A moment hierarchy for Mn₂₅ as a gyroelongated pentagonal cupola

All 25 sites are Mn²⁺ (s = 5/2). H = Σ J Sᵢ·Sⱼ over 55 bonds (model values, cm⁻¹):
J = 4 on the path 10–11–…–20, 1–11, 1–12, 2–12, 2–13, 3–13, 3–14, 4–14, 4–15, 5–15, 5–16, 6–16, 6–17, 7–17, 7–18, 8–18, 8–19, 9–19, 9–20, 10–20, 11–20
J = 2 on the path 1–2–…–10, the path 21–22–…–25, 1–10, 1–21, 2–21, 3–22, 4–22, 5–23, 6–23, 7–24, 8–24, 9–25, 10–25, 21–25
It has 2.8×10¹⁹ states and 10 site symmetries. Enclose its ground-state energy E₀.

Bounds are rounded outwards (lower ones down, upper ones up). Gaps and percentages come from the printed bounds.

Luttinger–Tisza. As a matrix, J + diag(μ) ⪰ 0 for μ = 6.48 on {1…10}, 7.46 on {11,13,15,17,19}, 9.58 on {12,14,16,18,20} and 5.89 on {21…25}. Then H + ½Σ μSᵢ² is a sum of squares, and E₀ ≥ −½Σ μ s(s+1) = −½(10×6.48×8.75 + 5×7.46×8.75 + 5×9.58×8.75 + 5×5.89×8.75) ≥ −785.10. With s² instead, unentangled states have ⟨H⟩ ≥ −560.79.

Or split H into solvable pieces and their symmetry images, and add up the minima. S(A) sums the spins on the sites A:
  S(1,2,21)² ≥ (1/2)×(3/2) = 0.75; likewise S(3,4,22)², S(5,6,23)², S(7,8,24)² and S(9,10,25)²
  2 S(1,11,12)² ≥ 2×(1/2)×(3/2) = 1.5 [10 images]
  S₂₁·S(22,25) ≥ −(5/2)×(5 + 1) = −15; likewise S₂₂·S(21,23), S₂₃·S(22,24), S₂₄·S(23,25) and S₂₅·S(21,24)
  2 S₁·S₁₀ ≥ −2×(5/2)×(5/2 + 1) = −17.5; likewise S₂·S₃, S₄·S₅, S₆·S₇ and S₈·S₉
Pairs in several pieces get their full J: 2×1 = 2 on 21–22 (and pairs equivalent by symmetry). Subtract the squares' s(s+1) terms, 75×8.75 = 656.25. So E₀ ≥ 5×0.75 + 10×1.5 − 5×15 − 5×17.5 − 656.25 = −800. Luttinger–Tisza's optimum would make 2 S(1,11,12)² ≈ 0.85, below its minimum.

Matrix-product states of spin 1/2 keeping 10, 30, 100 and 300 multiplets (150 s) certify E₀ ≤ −578.26, −612.91, −626.96 and −632.69. From below, minimize ⟨H⟩ over moments that obey ⟨O†O⟩ ≥ 0 for O in a growing span of operators, and two commutator conditions that any ground state meets. Quadratics are Sᵢ·Sⱼ, Sᵢ×Sⱼ and the symmetric traceless tensors SᵢᵃSⱼᵇ (also with i = j). Gaps are relative to the best trial energy, −632.69:
  the identity and the 25 spins, which is Luttinger–Tisza with the best μ (37 moments, <0.1 s): E₀ ≥ −784.63, gap 24%
  + quadratics on the 55 bonds (631 moments, 0.3 s): E₀ ≥ −663.29, gap 4.8%
  + ⟨[H, Sᵢ·Sⱼ×Sₖ]⟩ = 0 on connected sites, where it needs no new moments (631 moments, 0.3 s): E₀ ≥ −663.26, gap 4.8%
  + ⟨[O†, [H, O]]⟩ ≥ 0 on bonds (637 moments, 0.6 s): E₀ ≥ −663.22, gap 4.8%
So −26.529 ≤ E₀/25 ≤ −25.307. Entanglement gains at least −560.79 + 632.69 = 71.9 cm⁻¹, and the enclosure's width, 30.53, is 42% of that.

The quadratics gain 121.34 in reaching −663.29. That bound falls to −688.54 (21% of the gain lost) without Sᵢ·Sⱼ, falls to −784.30 (over 99% of the gain lost) without Sᵢ×Sⱼ and barely changes without the tensors.

Uncertified mean ⟨Sᵢ·Sⱼ⟩ in the last relaxation (trial state in brackets), for 80 of the 300 pairs:
  distance 1: −0.44 (0.80) on 5 pairs like 1–2, −5.50 (−5.42) on 5 pairs like 1–10, −2.42 (−2.28) on 10 pairs like 1–11, −4.01 (−4.27) on 10 pairs like 1–12, −4.90 (−5.09) on 10 pairs like 1–21, −4.78 (−4.22) on 10 pairs like 11–12, −5.74 (−5.36) on 5 pairs like 21–22
  distance 2: −2.30 (−2.79) on 10 pairs like 1–3
  distance 3: 0.63 (0.33) on 5 pairs like 1–4
  distance 4: −0.78 (0.10) on 10 pairs like 1–5
The pieces' gap of 26% arises as the trial state's unrounded correlations give S(1,2,21)² ≈ 7.5 against 0.75, 2 S(1,11,12)² ≈ 9.4 against 1.5, S₂₁·S(22,25) ≈ −10.7 against −15 and 2 S₁·S₁₀ ≈ −10.8 against −17.5.

With ⟨H⟩ at most the trial energy, quadratics and commutators certify that in any ground state ⟨Sᵢ·Sⱼ⟩, averaged over the 5 pairs like 1–2, is in [−6.07, 5.73], which leaves its sign open. Likewise S(S+1) ≤ 178.9, so the total spin is at most 25/2.